Eight quantum particles joined as a tree with four leaves: bounds from springs

Eight distinguishable particles of mass 1 move in the two-dimensional continuum at zero total momentum. They are bonded along 12, 13, 26, 34, 35, 67, 68, and H = Σpᵢ²/2mᵢ + Σ_bonds v(r), with ħ = 1. Bound the ground-state energy E for v = −1/r and v = r⁶.

Bounds are rounded outwards (lower ones down, upper ones up), and the constants in their formulas in the safe direction. Percentages come from the printed numbers.

If the kinetic energy is at least Σap², with each p conjugate to its bond, then E is at least the sum of the lowest levels e(a) of ap² + v. The naive split divides each particle's 1/2m equally among its bonds. Any springs kr²/2 on the bonds give a split that wastes nothing: if their ground state has ⟨r²⟩ = D on a bond, then a = kD²/2 and p = Σₗ⟨rₗ·r⟩pₗ/⟨r²⟩ (optimized Hall–Post). In the tables D, a and e are rounded down in turn, and sums count each bond of a row. For k = 1 the normal modes' z = ω² solve (z − 1)³(z − 4)(z³ − 7z² + 12z − 2) = 0, and are 0.186, 1, 1, 1, 2.47, 4, 4.34, so Σω = ΣD ≈ 9.09.
bonds | naive a | D | a
12 | 1/4 + 1/4 = 1/2 | 1.27470 | 0.81243
13, 26 | 1/4 + 1/6 = 5/12 | 1.24975 | 0.78093
34, 35, 67, 68 | 1/6 + 1/2 = 2/3 | 1.32833 | 0.88223

For v = −1/r, scaling gives e(a) = −1/a. The best springs obey k ∝ 1/D^(3/2), solved by iteration (0.07 s) and rounded.
bond | naive e | e at k = 1 | tuned k | D | a | e
12 | −2.0000 | −1.2309 | 0.96 | 1.2995 | 0.8105 | −1.2339
13 (×2) | −2.4000 | −1.2806 | 1 | 1.2632 | 0.7978 | −1.2535
34 (×4) | −1.5000 | −1.1335 | 0.76 | 1.5158 | 0.8731 | −1.1454
Summing over bonds gives E ≥ −12.8000 (naive), −8.3261 (k = 1) and −8.3225 (tuned k). Parabolas α + 0.246 kr²/2 that touch v lie above it, so envelope theory gives Σα + Σω ≤ −6.2377 + 8.3823 × √0.246, and E ≤ −2.0802. A Gaussian with variances sD has ⟨H⟩ ≤ 2.0956/s − 7.4014/√s, so E ≤ −6.5352 at s = 0.321. Write it as exp(−ρ²/4s). Any function of this hyperradius ρ sees at most −0.59875∇² − 26.178/ρ in 14 dimensions, the operator that reproduces those terms, so E ≤ −6.7723. On a tree, a product of two-body ground states has no cross terms, so E ≤ 7 e(1) ≤ −7.0000.
Thus −8.3225 ≤ E ≤ −7.0000. Relative to the best upper bound, the three splits fall short by 83%, 19% and 19%, and the envelope misses by 70%. Tuning the springs closes under 1% of the gap left at k = 1.

For v = r⁶, scaling gives e(a) ≥ 2.60938 a^(3/4). The best springs obey k ∝ D², solved by iteration (0.07 s) and rounded.
bond | naive e | e at k = 1 | tuned k | D | a | e
12 | 1.551 | 2.2329 | 0.96 | 1.30237 | 0.81416 | 2.2365
13 (×2) | 1.353 | 2.1676 | 0.94 | 1.28534 | 0.77648 | 2.1584
34 (×4) | 1.925 | 2.3753 | 1 | 1.32974 | 0.88410 | 2.3791
Summing over bonds gives E ≥ 11.957 (naive), 16.0693 (k = 1) and 16.0697 (tuned k). Parabolas α + 3.25 kr²/2 that touch v lie below it, so envelope theory gives Σα + Σω ≥ −5.393 + 8.985 × √3.25, and E ≥ 10.804. A Gaussian with variances sD has ⟨H⟩ ≤ 2.2465/s + 761.35 s³, so E ≤ 16.914 at s = 0.177. Functions of its hyperradius see at most −0.64186∇² + 0.18883 ρ⁶ in 14 dimensions, so E ≤ 16.662. On a tree, a product of two-body ground states has no cross terms, so E ≤ 7 e(1) ≤ 18.266, as e(1) ≤ 2.60939.
Thus 16.0697 ≤ E ≤ 16.662. Relative to the best upper bound, the three splits fall short by 28%, 3.6% and 3.6%, and the envelope misses by 35%. Tuning the springs closes under 1% of the gap left at k = 1.